Young-diagram inequalities for the SU(5) J₁–J₂ chain

For each n ∈ ℤ, the site aₙ has five states (colours), P swaps two sites, and

H = Σₙ [P(aₙ, aₙ₊₁) + P(aₙ, aₙ₊₂)].

Bound the ground-state energy per site, e, in exact rationals.

Bounds are rounded outwards (lower ones down, upper ones up), but values after ≈ are rounded to the nearest. The gap and percentages come from the printed bounds.

Averaged over n, let x = ⟨P(aₙ, aₙ₊₁)⟩ and y = ⟨P(aₙ, aₙ₊₂)⟩, so that e = x + y. A block here is two groups of sites, with one coupling inside each and one between them. The sum P(A) of all swaps in a group equals Σ(column − row) over the boxes of its Young diagram, which has at most five rows and is written by row lengths. The swaps across are P(A; B) = P(A ∪ B) − P(A) − P(B), and α⊗β → γ gives the diagrams of A, B and A ∪ B. A block's lowest level is a linear inequality on the means, and a linear program combines these.

Single bonds give x ≥ −1 and y ≥ −1, so e ≥ −1 − 1 = −2. Such blocks of three, four, five or six gain nothing in x and y alone.

Bring in the uncoupled p = ⟨P(aₙ, aₙ₊₃)⟩, which must cancel in the end:
- 2P(a₁, a₃; a₂) − P(a₁, a₃) is least for [11]⊗[1] → [111], at 2(−3 + 1) − (−1) = −3, tied with [2]⊗[1] → [21], so 4x − y ≥ −3.
- 2P(a₁, a₄; a₂) − P(a₁, a₄) is least for [11]⊗[1] → [111], at 2(−3 + 1) − (−1) = −3, tied with [2]⊗[1] → [21], so 2x + 2y − p ≥ −3.
- P(a₁, a₂, a₅, a₆; a₃, a₄) − P(a₃, a₄) is least for [1111]⊗[2] → [21111], at (−9 + 6 − 1) − 1 = −5, tied with [211]⊗[11] → [21111], [211]⊗[2] → [2211] and [22]⊗[2] → [222], so x + 4y + 2p ≥ −5.
Then e = (3/37)(4x − y) + (10/37)(2x + 2y − p) + (5/37)(x + 4y + 2p) ≥ −9/37 − 30/37 − 25/37 = −64/37 ≈ −1.7297. An optimal point is x = −35/37, y = −29/37, p = −17/37.

All two-group blocks of up to six among seven consecutive sites, with 6 unknowns, give e ≥ −12/7 ≈ −1.7143 from 4 inequalities, a separate certificate that is not printed. The uncoupled p was picked with hindsight, by trying subsets of the means in this program's certificate.

From above, take products of antisymmetrized blocks. A swap is −1 inside one, and between blocks its mean is the chance of equal colours. Periods of 1, 2, 3, 4 and 5 sites were searched.
- Single sites, repeated every three sites: give colour 1 to a₁, colour 2 to a₂ and colour 3 to a₃. Then x = 0 and y = 0, so e ≤ 0.
- Pairs, repeated every four sites: antisymmetrize a₁a₂ in colours {1, 2} and a₃a₄ in colours {3, 4}. Then x = (−2×1 + 2×0)/4 = −1/2 and y = 0, so e ≤ −1/2 = −0.5.
- Up to five sites, repeated every five sites: antisymmetrize a₁a₂a₃a₄a₅ in a singlet. Then x = (−4×1 + 1/5)/5 = −19/25 and y = (−3×1 + 2×1/5)/5 = −13/25, so e ≤ −32/25 = −1.28.

Numerically, weighted clusters of 7 sites certify e ≥ −1.618 (0.3 s), and a matrix-product state of bond dimension 32 certifies e ≤ −1.417 (6 s). The gap between the rational bounds −12/7 (from all two-group blocks) and −32/25 is 0.434, about 24% of the best upper bound's depth below the infinite-temperature energy of 0.4.

The matrix-product state has x = −0.868, y = −0.549 and p = −0.138 (uncertified).